Bazley's projection for a perturbed oscillator in three dimensions

(a) A particle in three dimensions has H = −∇² + V with V = V₀ + P, V₀ = r²/4 and P = r⁴/20 (ħ²/2m = 1). E₀ is its lowest energy with angular momentum ℓ = 3. Bound E₀ from below using only matrix elements of 1/P.
(b) As in (a), with V₀ = 4r².

Bounds are rounded outwards (lower ones down, upper ones up). Gaps and percentages come from the rounded numbers as printed.

(a) Writing ψ = r³Yf(r), with Y a spherical harmonic, makes f a radial function in 9 dimensions, with ∇²f = f″ + 8f′/r and weight r⁸.

With V₀ alone the levels are eₙ = (1/2)(4n + 9), so E₀ ≥ 9/2. As P > 0, Cauchy–Schwarz gives P ≥ Σ|φᵢ⟩(M⁻¹)ᵢⱼ⟨φⱼ| over the first few eigenfunctions, with Mᵢⱼ = (φᵢ, φⱼ/P). This leaves all other levels unmoved. Here 1/P = 20/r⁴. In units of ‖φ₀‖², integrals are averages over e^(−r²/2), with ⟨rⁿ⁺²⟩/⟨rⁿ⟩ = n + 9.

Start with φ₀ = e^(−r²/4):
  M₀₀ = ⟨20/r⁴⟩ = 4/7
The lowest level moves to 9/2 + 7/4 = 25/4, which is under e₁ = 13/2 and so bounds E₀.

Add φ₁ = (1 − r²/9)e^(−r²/4), of energy 13/2 and squared norm 2/9:
  M₀₁ = ⟨20/r⁴ − 20/(9r²)⟩ = 4/7 − 20/63 = 16/63
  M₁₁ = ⟨20/r⁴ − 40/(9r²) + 20/81⟩ = 4/7 − 40/63 + 20/81 = 104/567
On this span the operator is diag(e) + M⁻¹diag(‖φ‖²) = [[181/20, −7/5], [−63/10, 193/20]]. Its characteristic equation 80E² − 1496E + 6281 = 0 has no root below 6.36, which is under e₂ = 17/2 and so bounds E₀.

Add φ₂ = (1 − 2r²/9 + r⁴/99)e^(−r²/4), of energy 17/2 and squared norm 8/99:
  M₀₂ = ⟨20/r⁴ − 40/(9r²) + 20/99⟩ = 4/7 − 40/63 + 20/99 = 32/231
  M₁₂ = ⟨20/r⁴ − 20/(3r²) + 620/891 − 20r²/891⟩ = 4/7 − 20/21 + 620/891 − 20/99 = 64/567
  M₂₂ = ⟨20/r⁴ − 80/(9r²) + 1240/891 − 80r²/891 + 20r⁴/9801⟩ = 4/7 − 80/63 + 1240/891 − 80/99 + 20/99 = 544/6237
On this span the operator is diag(e) + M⁻¹diag(‖φ‖²) = [[189/20, −11/5, 2/5], [−99/10, 337/20, −18/5], [99/20, −99/10, 269/20]]. Its characteristic equation 1600E³ − 63600E² + 725708E − 2491173 = 0 has no root below 6.73, which is under e₃ = 21/2 and so bounds E₀.

Upper bound. Take f = (1 + 2r²/5)φ with φ = e^(−3r²/5). Averaging over the normalized φ², ⟨rⁿ⁺²⟩/⟨rⁿ⟩ = 5(n + 9)/12, so ⟨r²⟩ = 15/4, ⟨r⁴⟩ = 275/16, ⟨r⁶⟩ = 17875/192 and ⟨r⁸⟩ = 446875/768. Then
  norm = ⟨4r⁴/25 + 4r²/5 + 1⟩ = 11/4 + 3 + 1 = 27/4
  kinetic = ⟨144r⁶/625 + 48r⁴/125 + 4r²/25⟩ = 429/20 + 33/5 + 3/5 = 573/20
  potential = ⟨r⁸/125 + 2r⁶/25 + r⁴/4 + r²/4⟩ = 3575/768 + 715/96 + 275/64 + 15/16 = 13315/768
and E₀ ≤ (573/20 + 13315/768)/(27/4) < 6.813.

So 6.730 ≤ E₀ ≤ 6.813, a gap of 3.6% of the shift that P causes (2.31). Numerically (uncertified) E₀ ≈ 6.8056. On the same scale the lower bounds 4.500, 6.250, 6.360 and 6.730 miss it by 100%, 24%, 19% and 3.3%, and the upper by 0.32%.

(b) With V₀ alone the levels are eₙ = 2(4n + 9), so E₀ ≥ 18. Here 1/P = 20/r⁴. In units of ‖φ₀‖², integrals are averages over e^(−2r²), with ⟨rⁿ⁺²⟩/⟨rⁿ⟩ = (n + 9)/4.

Start with φ₀ = e^(−r²):
  M₀₀ = ⟨20/r⁴⟩ = 64/7
The lowest level moves to 18 + 7/64 = 1159/64, which is under e₁ = 26 and so bounds E₀.

Add φ₁ = (1 − 4r²/9)e^(−r²), of energy 26 and squared norm 2/9:
  M₀₁ = ⟨20/r⁴ − 80/(9r²)⟩ = 64/7 − 320/63 = 256/63
  M₁₁ = ⟨20/r⁴ − 160/(9r²) + 320/81⟩ = 64/7 − 640/63 + 320/81 = 1664/567
On this span the operator is diag(e) + M⁻¹diag(‖φ‖²) = [[5851/320, −7/80], [−63/160, 8383/320]]. Its characteristic equation 20480E² − 910976E + 9809081 = 0 has no root below 18.28, which is under e₂ = 34 and so bounds E₀.

Upper bound. Take f = (1 − r²/30)φ with φ = e^(−r²). Averaging over the normalized φ², ⟨rⁿ⁺²⟩/⟨rⁿ⟩ = (n + 9)/4, so ⟨r²⟩ = 9/4, ⟨r⁴⟩ = 99/16, ⟨r⁶⟩ = 1287/64 and ⟨r⁸⟩ = 19305/256. Then
  norm = ⟨r⁴/900 − r²/15 + 1⟩ = 11/1600 − 3/20 + 1 = 1371/1600
  kinetic = ⟨r⁶/225 − 62r⁴/225 + 961r²/225⟩ = 143/1600 − 341/200 + 961/100 = 12791/1600
  potential = ⟨r⁸/18000 + r⁶/900 − 13r⁴/60 + 4r²⟩ = 429/102400 + 143/6400 − 429/320 + 9 = 787037/102400
and E₀ ≤ (12791/1600 + 787037/102400)/(1371/1600) < 18.2994.

So 18.2800 ≤ E₀ ≤ 18.2994, a gap of 6.5% of the shift that P causes (0.299). Numerically (uncertified) E₀ ≈ 18.29901. On the same scale the lower bounds 18.0000, 18.1093 and 18.2800 miss it by 100%, 63% and 6.4%, and the upper by 0.13%.